Coupled CH₃ and CD₃ tops in trans-2,3-dimethyloxirane

In trans-2,3-dimethyloxirane (SMILES C[C@@H]1O[C@H]1C), top 1 is a CH₃ on C and top 2 a CD₃ on C. Let φᵢ be top i's angle from the potential's minimum, right-handed about the bond that points out to it. With pᵢ = −i∂/∂φᵢ, yᵢ = 1 − cos 3φᵢ and sᵢ = sin 3φᵢ, the model on the torus is, in cm⁻¹,

H = 5.65p₁² + 3.03p₂² − 0.78p₁p₂ + 442y₁ + 442y₂ − 3s₁s₂.

The potential was fitted to MP2/def2-TZVP energies of relaxed structures (rms error 9 cm⁻¹), and the kinetic terms come from the moments of inertia; the rounded numbers define H. Each pᵢ is conserved modulo 3. Let E(σ₁,σ₂) be the lowest level with pᵢ ≡ σᵢ, and bound E(0,0), E(1,0), E(0,1), E(1,1) and E(1,−1) well enough to order them. All claims are about this model, not about experiment.

Bounds, including derived ones and the separated tops' levels, are rounded outwards (lower ones down, upper ones up), unless marked ≈. The percentage comes from the printed numbers.

First separate the tops, using −0.78p₁p₂ ≥ −0.39(p₁² + p₂²) and −3s₁s₂ ≥ −1.5(s₁² + s₂²). Then H ≥ h₁ + h₂, with h₁ = 5.26p₁² + 442y₁ − 1.5s₁² and h₂ = 2.64p₂² + 442y₂ − 1.5s₂². Plane waves with a bounded tail give their two lowest levels from below: h₁ has 98.94 and 290.389 for σ = 0, and 98.94 and 290.385 for σ = ±1; h₂ has 70.728 and 209.064 for σ = 0, and 70.728 and 209.064 for σ = ±1. The sum of the two tops' lowest levels bounds a sector's lowest level. The smaller sum with one top excited, β, bounds its next level.

In every sector the separable bound is 169.668, and β = 308.004.

Against the upper bound E(0,0) ≤ 178.446970 found below, this is 8.78 too low (4.9% of E(0,0), in 300 ms), whereas the product state closest to the last Ritz vector below gives E(0,0) ≤ 178.62, 0.17 higher. Switching on one coupling at a time (uncertified), −0.78p₁p₂ moves the level by −0.19 and leaves a slack of 8.2; −3s₁s₂ moves the level by −0.00079 and leaves a slack of 0.53.

In waves with pᵢ = σᵢ + 3kᵢ, the diagonal is the kinetic energy plus 884, and the elements for a step in (p₁, p₂) are −221 for ±(3, 0), −221 for ±(0, 3), 0.75 for ±(3, 3) and −0.75 for ±(3, −3). Keep |kᵢ| ≤ M. The Ritz vector's mean and variance, evaluated exactly, go into Temple's inequality with β. In the table it first beats the separable bound at M = 4, where it is 178.5575 − 110.00/(308.004 − 178.5575) ≈ 177.708 for E(0,0). Differences between sectors are taken before the levels' bounds are rounded.

M | E(0,0) | E(1,0) − E(0,0) | E(0,1) − E(0,0) | E(1,1) − E(1,−1) | time
1 | [−3734, 297] | [−6327, 4034] | [−5197, 4033] | [−8848, 10843] | 6 ms
2 | [110, 197] | [−91, 88] | [−89, 88] | [−95, 96] | 20 ms
3 | [169, 181] | [−12, 11] | [−12, 12] | [−14, 14] | 30 ms
4 | [177.70, 178.56] | [−1.0, 0.9] | [−1.1, 0.9] | [−1.3, 1.3] | 50 ms
5 | [178.411, 178.451] | [−0.043, 0.041] | [−0.06, 0.05] | [−0.07, 0.07] | 80 ms
6 | [178.4459, 178.4471] | [−0.0011, 0.0013] | [−0.0020, 0.0013] | [−0.0021, 0.0021] | 100 ms
7 | [178.446950, 178.446971] | [0.000086, 0.000126] | [−4.0×10⁻⁵, 2.2×10⁻⁵] | [−4.2×10⁻⁵, 4.2×10⁻⁵] | 100 ms
8 | [178.446969, 178.446970] | [0.00010609, 0.00010654] | [−3.2×10⁻⁷, 4.5×10⁻⁷] | [−6×10⁻⁷, 6×10⁻⁷] | 200 ms
9 | [178.446969, 178.446970] | [0.00010631, 0.00010632] | [1.967×10⁻⁷, 2.030×10⁻⁷] | [−4.7×10⁻⁹, 4.7×10⁻⁹] | 300 ms
10 | [178.446969, 178.446970] | [0.00010631, 0.00010632] | [2.0113×10⁻⁷, 2.0118×10⁻⁷] | [−2.8×10⁻¹¹, 2.6×10⁻¹¹] | 400 ms
11 | [178.446969, 178.446970] | [0.00010631, 0.00010632] | [2.0116×10⁻⁷, 2.0117×10⁻⁷] | [−1.05×10⁻¹², −0.82×10⁻¹²] | 400 ms
12 | [178.446969, 178.446970] | [0.00010631, 0.00010632] | [2.0116×10⁻⁷, 2.0117×10⁻⁷] | [−9.3778×10⁻¹³, −9.3711×10⁻¹³] | 700 ms
13 | [178.446969, 178.446970] | [0.00010631, 0.00010632] | [2.0116×10⁻⁷, 2.0117×10⁻⁷] | [−9.3745×10⁻¹³, −9.3744×10⁻¹³] | 700 ms

The sign of E(1,0) − E(0,0) is fixed at M = 7, the sign of E(0,1) − E(0,0) is fixed at M = 9 and the sign of E(1,1) − E(1,−1) is fixed at M = 11. The last row's bounds also put E(1,0) − E(0,1) in [0.00010611, 0.00010612] and E(1,1) − E(1,0) in [2.0116×10⁻⁷, 2.0117×10⁻⁷], so the order in trans-2,3-dimethyloxirane is E(0,0) < E(0,1) < E(1,0) < E(1,1) < E(1,−1). The splitting E(1,0) − E(0,0) is 3.1870 to 3.1874 MHz. For independent tops the splittings would add; here the mean of E(1,±1) departs from that by an amount in [−7.45×10⁻¹³, −7.44×10⁻¹³]. Alone, and uncertified, −0.78p₁p₂ would make E(1,1) − E(1,−1) equal to −9.4×10⁻¹³, and −3s₁s₂ to 5.3×10⁻¹⁹.

Gaps and ratios use the printed bounds unless stated. Intermediate decimals and uncertified values are each rounded from full precision. The conclusions use the row M = 13.